Two-sided bounds for a Dirac particle in the cut-off Coulomb potential

In the continuum in three dimensions (ħ = c = 1, unit mass), the radial Dirac equations are G′ + κG/r = (1 + E − V)F and F′ − κF/r = (1 − E + V)G, with V = −0.8/(r + 3). Bound the lowest level above −1 for κ = −1 (1s1/2), κ = −2 (2p3/2) and κ = 1 (2p1/2). Errors are relative to the binding energy 1 − E.

Bounds are rounded outwards (lower ones down, upper ones up). Errors come from the printed numbers.

Eliminating F shows that Q = ∫[(G′ + κG/r)²/(1 + E − V) + (1 − E + V)G²] dr vanishes on an eigenfunction. Its denominator is positive for E > −1, as V ≤ 0. Completing the square with any guess y(r) for −F/G gives Q ≥ ∫(1 + y²)(L − E)G² dr, where L = V + (1 − y² + y′ − 2κy/r)/(1 + y²). So E ≥ inf L. Since Q falls as E rises, any G with Q < 0 at a trial energy under 1 puts a level below it (Talman's minimax). Averages are taken in G². From a simple start, and with coefficients from convex optimization, each step adds the term that does best and can be rounded and proved in interval arithmetic, with near ties going to the shorter formula. A few of the others, picked by rank, are compared with it, using unrounded and uncertified optima. The tables give L at a few radii, the lower bound's error, and the time to round and prove it. Errors are measured from the middle of a validated node count's interval.

Take κ = −1 (1s1/2). As V ≥ −0.8/r, E ≥ √(1 − 0.8²) ≥ 0.600 (454%).
1. With y = 0.13, L = V + (0.9831 + 0.26/r)/1.0169 ≥ 0.9163, tightest at r ≈ 3.9.
2. Adding r/√(25 + r²) removes 90% of the error. That gain would be 96% as large with r e^(−0.1r) and 54% with r/(10 + r). With y = 0.037 + 0.12r/√(25 + r²), y′ + 2y/r = 0.074/r + 0.12(75 + 2r²)/(25 + r²)^(3/2) and L ≥ 0.9267, tightest at r ≈ 6.6.
3. Adding r/(2 + r) removes 56% of the error. That gain would be 71% as large with r e^(−2r) and 25% with 1/(0.2 + r). The constant drops out. With y = 0.056r/√(25 + r²) + 0.1124r/(2 + r), y′ + 2y/r = 0.056(75 + 2r²)/(25 + r²)^(3/2) + 0.2248(3 + r)/(2 + r)² and L ≥ 0.92731, tightest at r ≈ 1.2 and 5.7.
4. Adding r/(5 + r) removes 88% of the error. That gain would be 96% as large with r e^(−0.2r) and under 1% with r e^(−5r). With y = 0.013r/√(25 + r²) + 0.099r/(2 + r) + 0.0814r/(5 + r), y′ + 2y/r = 0.013(75 + 2r²)/(25 + r²)^(3/2) + 0.198(3 + r)/(2 + r)² + 0.0814(15 + 2r)/(5 + r)² and L ≥ 0.92774, tightest at r ≈ 2.5 and 8.1.
A node count gives 0.9277976 < E < 0.9277977.
step | L(1) | L(2.8) | L(5.3) | L(8.7) | L(10) | error | time
1 | 1.0224 | 0.9201 | 0.9186 | 0.9278 | 0.9308 | 16% | 10 ms
2 | 0.9359 | 0.9274 | 0.9270 | 0.9273 | 0.9280 | 1.5% | 60 ms
3 | 0.92744 | 0.92780 | 0.92733 | 0.92805 | 0.92865 | 0.68% | 0.1 s
4 | 0.92885 | 0.927748 | 0.927772 | 0.927742 | 0.927751 | 0.080% | 0.1 s
G = r e^(−0.24r) has ⟨V⟩ ≈ −0.099370 and ⟨0.24²/(1.9291 − V)⟩ ≈ 0.028405, whose sum is below −0.0709, so E ≤ 0.9291 (1.8%). G = r e^(−0.318√(r² + 16)) has ⟨V⟩ ≈ −0.10195767 and ⟨(0.318r/√(16 + r²))²/(1.92783 − V)⟩ ≈ 0.02978687, whose sum is below −0.07217, so E ≤ 0.92783 (0.045%). The Schrödinger equation gives about 0.928055, rest mass included, which these bounds exclude even without the node count.

Take κ = −2 (2p3/2). As V ≥ −0.8/r, E ≥ √(1 − (0.8/2)²) ≥ 0.9165 (112%).
1. With y = 0.11, L = V + (0.9879 + 0.44/r)/1.0121 ≥ 0.9576, tightest at r ≈ 8.4.
2. Adding r/√(100 + r²) removes 92% of the error. That gain would be 99% as large with e^(−0.2r). With y = 0.06 + 0.0689r/√(100 + r²), y′ + 4y/r = 0.24/r + 0.2756(125 + r²)/(100 + r²)^(3/2) and L ≥ 0.96041, tightest at r ≈ 6.1 and 14.
3. Adding r e^(−r) removes 72% of the error. That gain would be 96% as large with r/(1 + r²). With y = 0.057 + 0.07173r/√(100 + r²) − 0.0528r e^(−r), y′ + 4y/r = 0.228/r + 0.28692(125 + r²)/(100 + r²)^(3/2) + 0.0528(r − 5)e^(−r) and L ≥ 0.96059, tightest at r ≈ 2.1, 6.4 and 14.
A node count gives 0.9606603 < E < 0.9606604.
step | L(3) | L(6.6) | L(11) | L(16) | L(20) | error | time
1 | 0.9877 | 0.9586 | 0.9585 | 0.9612 | 0.9630 | 7.8% | 10 ms
2 | 0.96575 | 0.96043 | 0.96046 | 0.96044 | 0.96064 | 0.64% | 80 ms
3 | 0.961012 | 0.960592 | 0.960629 | 0.960615 | 0.960797 | 0.18% | 0.2 s
G = r² e^(−0.22r) has ⟨V⟩ ≈ −0.0629933 and ⟨0.22²/(1.96093 − V)⟩ ≈ 0.0239170, whose sum is below −0.03907, so E ≤ 0.96093 (0.69%). G = r^2.38 e^(−0.257r) has ⟨V⟩ ≈ −0.06264510 and ⟨(0.38/r − 0.257)²/(1.960672 − V)⟩ ≈ 0.02331700, whose sum is below −0.039328, so E ≤ 0.960672 (0.030%).

Take κ = 1 (2p1/2).
1. With y = −1.349/r + 0.1, y′ − 2y/r = 4.047/r² − 0.2/r and L ≥ 0.9559, tightest at r ≈ 8.3.
2. Adding r/(1 + r) removes 95% of the error. That gain would be 98% as large with 1/(0.5 + r). With y = −0.86/r − 0.85 + 0.9881r/(1 + r), y′ − 2y/r = 2.58/r² + 1.7/r − 0.9881(1 + 2r)/(1 + r)² and L ≥ 0.95988, tightest at r ≈ 3.6 and 11.
3. Adding e^(−0.1r) removes 85% of the error. That gain would be 99.8% as large with 1/(5 + r). With y = −1.17/r − 0.37 + 0.50504r/(1 + r) − 0.02795e^(−0.1r), y′ − 2y/r = 3.51/r² + 0.74/r − 0.50504(1 + 2r)/(1 + r)² + 0.002795(20 + r)e^(−0.1r)/r and L ≥ 0.960042, tightest at r ≈ 2.6, 7.5 and 16.
A node count gives 0.9600698 < E < 0.9600699.
step | L(3) | L(6.3) | L(10) | L(16) | L(20) | error | time
1 | 0.9900 | 0.9576 | 0.9565 | 0.9607 | 0.9632 | 10% | 60 ms
2 | 0.96010 | 0.96004 | 0.95990 | 0.96002 | 0.96020 | 0.48% | 0.1 s
3 | 0.960075 | 0.960050 | 0.960052 | 0.960044 | 0.960062 | 0.070% | 0.2 s
G = r² e^(−0.22r) has ⟨V⟩ ≈ −0.0629933 and ⟨(3/r − 0.22)²/(1.9603 − V)⟩ ≈ 0.0232846, whose sum is below −0.0397, so E ≤ 0.9603 (0.58%). G = r^2.35 e^(−0.259r) has ⟨V⟩ ≈ −0.06356036 and ⟨(3.35/r − 0.259)²/(1.960082 − V)⟩ ≈ 0.02364166, whose sum is below −0.039918, so E ≤ 0.960082 (0.030%).

Without the node counts, the best bounds above put E(−2) − E(−1) between 0.03276 and 0.03294, and E(1) − E(−2) between −0.00063 and −0.00050, which fixes the sign of this spin–orbit splitting.